Moment hierarchy for the spin-2 Heisenberg model on a six-coordinated trigonal net, J = (1, 0.6)

Spins 2 sit on an infinite six-coordinated trigonal net. Its 3D cell has three sites (A1 to A3), and A2(−1,0,−1) is A2 shifted by (−1,0,−1) cells. Each cell's nine bonds form two symmetry classes:
class 1, J₁ = 1: A1–A2, A1–A2(−1,0,−1), A1–A3(1,0,−1), A1–A3(0,1,−1), A2–A3(0,−1,0), A2–A3(0,0,1) (making separate nets)
class 2, J₂ = 0.6: A1–A2(0,1,−1), A1–A3, A2–A3(1,0,0) (making chains)
H = Σ J Sᵢ·Sⱼ counts each bond once, with ħ = 1. Bound the ground-state energy per site, e.

Bounds and proved ranges are rounded outwards (lower ends down, upper ends up), and a tiny safety margin can shift even round values. Gaps and percentages come from the printed numbers.

Let c₁, c₂ be the means of ⟨S·S⟩ over each class. Then e = 2c₁ + 0.6 c₂. Squares give a first bound. Their four-spin terms cancel by S×S = iS, and an unbonded pair is given its extreme S·S.
Let S be A1's spin, and L₁ the sum over A2, A2(−1,0,−1), A3(1,0,−1), A3(0,1,−1) and L₂ the sum over A2(0,1,−1), A3. For U = −11.3 S − 2L₁ − 1.2 L₂ + iS×(L₁ + 0.6 L₂) and V = 22.5 + S·(L₁ + 0.6 L₂),
  0 ≤ U†·U + V² = 1272.39 + 107.8 S·L₁ + 65.88 S·L₂ + 10L₁² + 12L₁·L₂ + 3.6 L₂².
On average S·L₁ = 4c₁, S·L₂ = 2c₂, L₁² ≤ 72, L₁·L₂ ≤ 32 and L₂² ≤ 20, so 431.2 c₁ + 131.76 c₂ ≥ −2448.39.
Multiplying by 0.004554 gives e ≥ −11.14997 + R, with the remainder R = 0.03632 c₁ − 0.00004 c₂ (rounded away from zero). Since c₁ ≥ −6 and c₂ ≤ 4, R ≥ −0.21808. So e ≥ −11.3681.

Any state bounds e from above. These repeat a unit along the given cell vectors, perhaps with commuting or disjoint gates on top, so that interval arithmetic can evaluate them on the infinite lattice.
optimized unit | repeated by | e ≤
six unentangled spins | (1,1,0) (1,0,−1) (0,1,−1) | −10.4 + 10⁻⁶
six spins with 18 commuting gates exp(−iθSᶻSᶻ), one a bond, in local axes | (1,1,0) (1,0,−1) (0,1,−1) | −10.8643
two 6-site clusters | (1,0,1) (1,0,−1) (0,2,0) | −10.5883
two 6-site clusters joined by six 2-site gates | (1,0,1) (1,0,−1) (0,2,0) | −10.6949

The matrix ⟨P†Q⟩ over any list of operators is positive semidefinite in every state. A ground state averaged over symmetries keeps its energy, so entries can be equated under translations and 6 point operations, and many vanish or coincide by spin symmetries and time reversal. Optimizing over the remaining entries, or moments, is a semidefinite program, whose dual certificate is verified in interval arithmetic. The list is centred on A1, with 1 included, and reach is the sum of an operator's sites' distances from the centre, in bonds. For example, with A1, A2, A3 as sites 0 to 2, the matrix's real part, summed over components, includes
P \ Q | S₀ | S₁ | S₂ | iS₀×S₁ | iS₀×S₂
S₀ | 6 | c₁ | c₂ | −c₁ | −c₂
S₁ | c₁ | 6 | ⟨S₁·S₂⟩ | c₁ | 0
S₂ | c₂ | ⟨S₁·S₂⟩ | 6 | 0 | c₂
iS₀×S₁ | −c₁ | c₁ | 0 | 36 − c₁ − ⟨(S₀·S₁)²⟩ | 6⟨S₁·S₂⟩ − Re⟨(S₀·S₁)(S₀·S₂)⟩
iS₀×S₂ | −c₂ | 0 | c₂ | 6⟨S₁·S₂⟩ − Re⟨(S₀·S₁)(S₀·S₂)⟩ | 36 − c₂ − ⟨(S₀·S₂)²⟩

rung | operators added (how many) | moments | e ≥ | relative gap to −10.8643 | uncertified c₁, c₂ | seconds
1 | Sᵢ to reach 1 (7) | 11 | −15.6001 | 44% | −6.00, −6.00 | <0.1
2 | Sᵢ to reach 2 (33) | 70 | −15.6001 | 44% | −6.00, −6.00 | <0.1
3 | Sᵢ·Sⱼ on bonds to reach 1 (6) | 81 | −15.6001 | 44% | −6.00, −6.00 | <0.1
4 | Sᵢ×Sⱼ on bonds to reach 1 (6) | 81 | −11.2838 | 3.9% | −4.38, −4.19 | <0.1
5 | rank-2 SᵢSⱼ on bonds to reach 1 (6) | 81 | −11.2838 | 3.9% | −4.38, −4.19 | <0.1
6 | products of spins two steps apart to reach 2 (123) | 877 | −11.0490 | 1.7% | −4.30, −4.10 | 0.4
7 | three-spin products to reach 2 (60) | 1024 | −11.0336 | 1.6% | −4.29, −4.09 | 0.7
8 | Sᵢ to reach 3 (103); Sᵢ·Sⱼ on bonds to reach 3 (36); Sᵢ×Sⱼ on bonds to reach 3 (36); rank-2 SᵢSⱼ on bonds to reach 3 (36) | 3593 | −10.9789 | 1.1% | −4.27, −4.08 | 13
Rank 2 is the symmetric traceless part of the tensor product, and pairs two steps apart get all three products. Three-spin products live on connected triples, as Sᵢ(Sⱼ·Sₖ) and Sᵢ·(Sⱼ×Sₖ). The levels of a two-arm star require 2c₂ ≥ −10, but rungs 1, 2 and 3 have −12.00, −12.00 and −12.00. Rung 4 has −8.38.

Starting from rung 7's −11.0336, each group of operators is either dropped or extended by one shell, and the extensions' gains were used to choose rung 8:
operators | e ≥ if dropped | next reach (how many) | moments | e ≥ if extended
Sᵢ | −11.2688 | 3 (103) | 2744 | −10.9840
Sᵢ·Sⱼ on bonds | −11.0476 | 3 (36) | 1622 | −11.0331
Sᵢ×Sⱼ on bonds | −11.0710 | 3 (36) | 2175 | −10.9932
rank-2 SᵢSⱼ on bonds | −11.0337 | 3 (36) | 2683 | −11.0336
products of spins two steps apart | −11.2590 | not run | – | –
three-spin products | −11.0490 | not run | – | –
Dropping Sᵢ costs most, 0.2352 or 139% of that rung's gap. Of the extensions that were run, that of Sᵢ gains most, 0.0496 or 29% of that rung's gap. Adding Sᵢ×Sⱼ on bonds gained 4.3163 at first, but only 0.0374 of that is lost by dropping them now.

Rung 8 raises the −11.3681 worked out above to −10.9789, with a separate certificate that isn't printed. So −10.9789 ≤ e ≤ −10.8643, which is 0.4643 to 0.5789 below the unentangled state's −10.4. Quantum Monte Carlo on 1536 sites at temperature 1/20 gives an uncertified −10.9189 ± 0.0023, 52% of the way from the lower bound to the upper. Minimizing and maximizing a mean under rung 7 and e ≤ −10.8643 bounds it too.
symmetry-averaged mean | rung 8, uncertified | best trial state | proved range
c₁ | −4.266 | −4.217 | −4.357 to −4.105
c₂ | −4.078 | −4.052 | −4.422 to −3.587
S·S on A1–A2(0,0,−1) (2 steps) | 3.848 | not run | 3.344 to 3.998
S·S on A1–A2(−1,0,0) (2 steps) | 3.811 | not run | 3.141 to 3.994
S·S on A1–A1(1,0,0) (3 steps) | −3.833 | not run | −4.436 to −2.799
S·S on A1–A1(0,1,0) (3 steps) | −3.835 | not run | −4.265 to −2.973
S·S on A1–A1(0,1,1) (4 steps) | 3.837 | not run | not run

At other values of the spin S, rung 7 and a state with commuting gates, its repeating unit and angles chosen afresh for each row, give these bounds, beside the rung's uncertified means, all divided by S²:
S | e/S² ≥ | e/S² ≤ | relative gap | c₁ | c₂ | S·S on A1–A2(0,0,−1)
1/2 | −3.3369 | −3.0953 | 7.8% | −1.35 | −1.07 | 0.86
1 | −2.9405 | −2.8373 | 3.6% | −1.16 | −1.04 | 0.93
3/2 | −2.8170 | −2.7559 | 2.2% | −1.10 | −1.03 | 0.95
5/2 | −2.7245 | −2.6924 | 1.2% | −1.06 | −1.02 | 0.97
3 | −2.7024 | −2.6768 | 0.96% | −1.05 | −1.01 | 0.98